5 spin-polarized fermions with Coulomb and linear forces in 3D

In the 3D continuum (ħ = 1), 5 spin-polarized fermions have H = Σ pᵢ²/2 + Σ (−1/rᵢⱼ + rᵢⱼ), with 10 pairs. Bound the lowest energy E at zero total momentum.

Final and intermediate bounds are rounded outwards (lower ones down, upper ones up), with their coefficients rounded in the safe direction. Gaps come from the printed numbers.

1. Hall and Post's identity. At zero total momentum Σ pᵢ² = Σ (pᵢ − pⱼ)²/5, so H is 2/5 of a sum over pairs of h = −∇² − 5/(2r) + 5r/2. All 10 pairs are odd in r.

2. A Coulomb envelope. Positive powers of r are convex in 1/r, so they lie above their tangents, and −∇² − g/r ≥ −g²/(2ℓ + 2)² at angular momentum ℓ.
Touching at r = 1.2, h ≥ −∇² + 6 − 6.1/r ≥ 6 − 6.1²/16 ≥ 3.674 for odd pairs.
So E ≥ 4·3.674 ≥ 14.69.

3. Local energies. If φu > 0 and Q = r(h − ε)(φu)/φ ≥ 0, then h ≥ ε at that angular momentum, by Barta's inequality. The polynomial u is the series solution of Q = 0, cut off and rounded down.
Odd pairs are lowest at ℓ = 1.
ε = 3.9, φ = r·exp(−2r): Q = −ru″ − (4 − 4r)u′ + (5.5 − 7.9r + 2.5r²)u.
Then u = 1 + 1.37r gives Q ≥ 0.02 + 5.115r − 8.323r² + 3.425r³ ≥ 0, as 8.323² ≤ 4·5.115·3.425.
ε = 4.07, φ = r·exp(−2.5r): Q = −ru″ − (4 − 5r)u′ + (7.5 − 10.32r + 2.5r²)u.
Then u = 1 + 1.87r + 1.30r² gives Q ≥ 0.02 + 0.055r + 5.951r² − 8.741r³ + 3.25r⁴ ≥ 0, as 8.741² ≤ 4·5.951·3.25.
ε = 4.17, φ = r·exp(−2.9r): Q = −ru″ − (4 − 5.8r)u′ + (9.1 − 12.58r + 2.5r²)u.
Then u = 1 + 2.27r + 2.12r² + 0.990r³ gives Q ≥ 0.02 + 0.043r + 0.0074r² + 5.240r³ − 7.155r⁴ + 2.475r⁵ ≥ 0, as 7.155² ≤ 4·5.240·2.475.
ε = 4.22, φ = r·exp(−3.2r): Q = −ru″ − (4 − 6.4r)u′ + (10.3 − 14.46r + 2.5r²)u.
Then u = 1 + 2.575r + 2.854r² + 1.732r³ + 0.5808r⁴ gives Q ≥ 0.0025r + 0.0169r² + 0.00026r³ + 2.941r⁴ − 4.0684r⁵ + 1.452r⁶ ≥ 0, as 4.0684² ≤ 4·2.941·1.452.
The first polynomial gives E ≥ 4·3.9 = 15.6, and the last E ≥ 4·4.22 = 16.88.

4. A trial state. Fill the unit oscillator's orbitals, labelled by Cartesian quanta: (0,0,0) (1,0,0) (0,1,0) (0,0,1) (2,0,0) for all spins parallel. The pair distribution follows from the form factors ⟨a|e^(ik·r)|b⟩, quoted without e^(−x/2), where x = k²/2. Each mode contributes the Laguerre polynomial Lₙ(y) on the diagonal, and the squared modulus (m!/n!)y^(n−m)[Lₘ^(n−m)(y)]² between m < n quanta, with y half the square of that component of k. The squared form factors between different orbitals average to x/3 for (0,0,0)(1,0,0), (0,0,0)(0,1,0), (0,0,0)(0,0,1); x²/10 for (0,0,0)(2,0,0); x²/15 for (1,0,0)(0,1,0), (1,0,0)(0,0,1), (0,1,0)(0,0,1); 2x/3 − 0.4x² + x³/14 for (1,0,0)(2,0,0); x³/70 for (0,1,0)(2,0,0), (0,0,1)(2,0,0).
Averaged over directions, the square of the diagonal form factors' sum is 25 − 50x/3 + 62x²/15 − 17x³/35 + x⁴/36.
Exchange removes the sum of all squared moduli, 5 + 1.4x² − 3x³/35 + x⁴/36.
Halving the rest, Σ⟨e^(ik·rᵢⱼ)⟩ = (10 − 25x/3 + 41x²/30 − x³/5)e^(−x). By Fourier transformation, xʲe^(−x) adds to ⟨rˢ⟩ the Gaussian's value times (−s/2)(1 − s/2)…(j − 1 − s/2).
In Σ⟨1/rᵢⱼ⟩ the powers of x count as 1, 1/2, 3/4, 15/8 times √(2/π), which gives (10 − 25/6 + 1.025 − 3/8)·√(2/π) ≥ 5.1729.
In Σ⟨rᵢⱼ⟩ the powers of x count as 1, −1/2, −1/4, −3/8 times 2√(2/π), which gives (10 + 25/6 − 41/120 + 0.075)·2√(2/π) ≤ 22.182.
No particle can lose a quantum, so the centre of mass is in its ground state, and the relative motion has the oscillator energy 5 + 6 = 11, half of it kinetic.

5. The upper bound. Stretching that state by t gives ⟨H⟩ ≤ 11/(2t²) − 5.1729/t + 22.182t. At t = 0.7, E ≤ 19.37.

Result: 16.88 ≤ E ≤ 19.37. Relative to the trial state's kinetic energy, (11/2)/0.7² ≈ 11.2, the gaps are 41.8% (Coulomb envelope), 33.7% (first polynomial) and 22.2% (last polynomial). The pair's numerical solution, which guided each ε, would give 17.20 (uncertified).

Second case. 5 spin-polarized fermions have H = Σ pᵢ²/2 + Σ (−1/rᵢⱼ + 2rᵢⱼ), with 10 pairs.

1. Hall and Post's identity. At zero total momentum Σ pᵢ² = Σ (pᵢ − pⱼ)²/5, so H is 2/5 of a sum over pairs of h = −∇² − 5/(2r) + 5r. All 10 pairs are odd in r.

2. A Coulomb envelope.
Touching at r = 1, h ≥ −∇² + 10 − 7.5/r ≥ 10 − 7.5²/16 ≥ 6.484 for odd pairs.
So E ≥ 4·6.484 ≥ 25.93.

3. Local energies.
Odd pairs are lowest at ℓ = 1.
ε = 6.7, φ = r·exp(−2.4r): Q = −ru″ − (4 − 4.8r)u′ + (7.1 − 12.46r + 5r²)u.
Then u = 1 + 1.7r gives Q ≥ 0.3 + 7.77r − 16.2r² + 8.5r³ ≥ 0, as 16.2² ≤ 4·7.77·8.5.
ε = 7.1, φ = r·exp(−3r): Q = −ru″ − (4 − 6r)u′ + (9.5 − 16.1r + 5r²)u.
Then u = 1 + 2.37r + 2.06r² gives Q ≥ 0.02 + 0.035r + 11.13r² − 21.32r³ + 10.3r⁴ ≥ 0, as 21.32² ≤ 4·11.13·10.3.
ε = 7.25, φ = r·exp(−3.5r): Q = −ru″ − (4 − 7r)u′ + (11.5 − 19.5r + 5r²)u.
Then u = 1 + 2.87r + 3.35r² + 1.91r³ gives Q ≥ 0.02 + 0.095r + 0.08r² + 11.1r³ − 20.50r⁴ + 9.55r⁵ ≥ 0, as 20.50² ≤ 4·11.1·9.55.
ε = 7.35, φ = r·exp(−4r): Q = −ru″ − (4 − 8r)u′ + (13.5 − 23.35r + 5r²)u.
Then u = 1 + 3.37r + 4.91r² + 3.95r³ + 1.79r⁴ gives Q ≥ 0.02 + 0.005r + 0.0555r² + 0.2065r³ + 13.76r⁴ − 22.05r⁵ + 8.95r⁶ ≥ 0, as 22.05² ≤ 4·13.76·8.95.
The first polynomial gives E ≥ 4·6.7 = 26.8, and the last E ≥ 4·7.35 = 29.4.

4. A trial state. As in the last case.

5. The upper bound. Stretching that state by t gives ⟨H⟩ ≤ 11/(2t²) − 5.1729/t + 44.364t. At t = 0.57, E ≤ 33.15.

Result: 29.4 ≤ E ≤ 33.15. Relative to the trial state's kinetic energy, (11/2)/0.57² ≈ 16.9, the gaps are 42.7% (Coulomb envelope), 37.6% (first polynomial) and 22.2% (last polynomial). The pair's numerical solution would give 29.96 (uncertified).